Casimir inequalities for a spin-½ Heisenberg strip with three sites, two squares and one hexagon per cell

Each cell n ∈ ℤ has spins aₙ, bₙ and cₙ of length ½ (ħ = 1), and

H = Σₙ [−2 (aₙ·bₙ + aₙ·aₙ₊₁ + bₙ·cₙ₊₁ + cₙ·aₙ₊₂) + aₙ·cₙ].

Bound the ground-state energy per cell, e, in exact rationals by adding angular momenta.

Bounds are rounded outwards (lower ones down, upper ones up), but a fraction's decimal after ≈ is rounded to the nearest. The gap and percentages come from the printed bounds.

Averaged over n, let x = ⟨aₙ·bₙ⟩, y = ⟨aₙ·cₙ⟩, z = ⟨aₙ·aₙ₊₁⟩, u = ⟨bₙ·cₙ₊₁⟩ and v = ⟨cₙ·aₙ₊₂⟩, so that e = −2x + y − 2z − 2u − 2v. A block here is two groups of spins, with one coupling inside each and one between them. The pairs in a group of total length A add up to [A(A + 1) − Σs(s + 1)]/2, and groups of lengths A ≥ B have a scalar product in [−B(A + 1), AB]. A block's lowest level is a linear inequality on the means, and a linear program combines these.

Single bonds give x ≤ 1/4, y ≥ −3/4, z ≤ 1/4, u ≤ 1/4 and v ≤ 1/4, so e ≥ −1/2 − 3/4 − 1/2 − 1/2 − 1/2 = −11/4 = −2.75. Such blocks of three, four, five or six gain nothing in x, y, z, u and v alone.

Bring in the uncoupled p = ⟨aₙ·cₙ₊₁⟩, which must cancel in the end:
- With a₁ + c₂ of length 0 or 1, −2 b₁·(a₁ + c₂) + a₁·c₂ is at least 0 − 3/4 = −3/4 or −1 + 1/4 = −3/4, so −2x − 2u + p ≥ −3/4.
- With a₂ + c₂ of length 0 or 1, −2 a₁·(a₂ + c₂) + a₂·c₂ is at least 0 − 3/4 = −3/4 or −1 + 1/4 = −3/4, so y − 2z − 2p ≥ −3/4.
Then e = (−2x − 2u + p) + (1/2)y + (1/2)(y − 2z − 2p) − z − 2v ≥ −3/4 − 3/8 − 3/8 − 1/4 − 1/2 = −9/4 = −2.25. An optimal point is x = 0, y = −3/4, z = 1/4, u = 1/4, v = 1/4, p = −1/4.

Bring in the uncoupled q = ⟨cₙ·aₙ₊₁⟩, which must cancel in the end:
- With a₁ + c₁ of length 0 or 1, −2 a₂·(a₁ + c₁) + a₁·c₁ is at least 0 − 3/4 = −3/4 or −1 + 1/4 = −3/4, so y − 2z − 2q ≥ −3/4.
- With c₁ + a₂ of length 0 or 1, −2 a₃·(c₁ + a₂) + c₁·a₂ is at least 0 − 3/4 = −3/4 or −1 + 1/4 = −3/4, so −2z − 2v + q ≥ −3/4.
Then e = (−2x − 2u + p) + (1/3)y + (1/2)(y − 2z − 2p) + (1/6)(y − 2z − 2q) + (1/3)(−2z − 2v + q) − (4/3)v ≥ −3/4 − 1/4 − 3/8 − 1/8 − 1/4 − 1/3 = −25/12 ≈ −2.0833. An optimal point is x = 1/12, y = −3/4, z = 1/12, u = 1/4, v = 1/4, p = −1/12, q = −1/12.

All two-group blocks of up to six among nine consecutive spins (ordered a₁, b₁, c₁, a₂, …), with 24 unknowns, give e ≥ −2.0795 from 15 inequalities, a separate certificate that is not printed. The uncoupled p and q were picked with hindsight, by trying subsets of the means in this program's certificate.

From above, take products of blocks in which two groups at full length are coupled to their least total spin. The projection theorem gives the moments, and a bond between blocks has their product. Periods of 1, 2 and 3 cells were searched.
- Single spins, repeated every cell: point a₁, b₁, c₁ up. Then x = 1/4, y = 1/4, z = 1/4, u = 1/4 and v = 1/4, so e ≤ −7/4 = −1.75.
- Pairs: nothing lower was found.
- Up to five spins: nothing lower was found.

Numerically, locally translation-invariant density matrices on 11 spins certify e ≥ −1.75001 (1 s for the best cluster tried), and a matrix-product state of bond dimension 2 certifies e ≤ −1.74999 (0.2 s). The gap between the rational bounds −2.0795 (from all two-group blocks) and −7/4 is 0.330, about 19% of |e| ≈ 1.75. The last block state's energy is within 0.00001 of e.

The matrix-product state has x = 0.250, y = 0.250, z = 0.250, u = 0.250, v = 0.250, p = 0.250 and q = 0.250 (uncertified). Its excess over −25/12 is the sum of each inequality's slack times its multiplier:

inequality | slack | multiplier | product
−2x − 2u + p ≥ −3/4 | 0.000 | 1 | 0.000
y ≥ −3/4 | 1.000 | 1/3 | 0.333
y − 2z − 2p ≥ −3/4 | 0.000 | 1/2 | 0.000
y − 2z − 2q ≥ −3/4 | 0.000 | 1/6 | 0.000
−2z − 2v + q ≥ −3/4 | 0.000 | 1/3 | 0.000
v ≤ 1/4 | 0.000 | 4/3 | 0.000

These products, from the rounded means, add up to 0.333.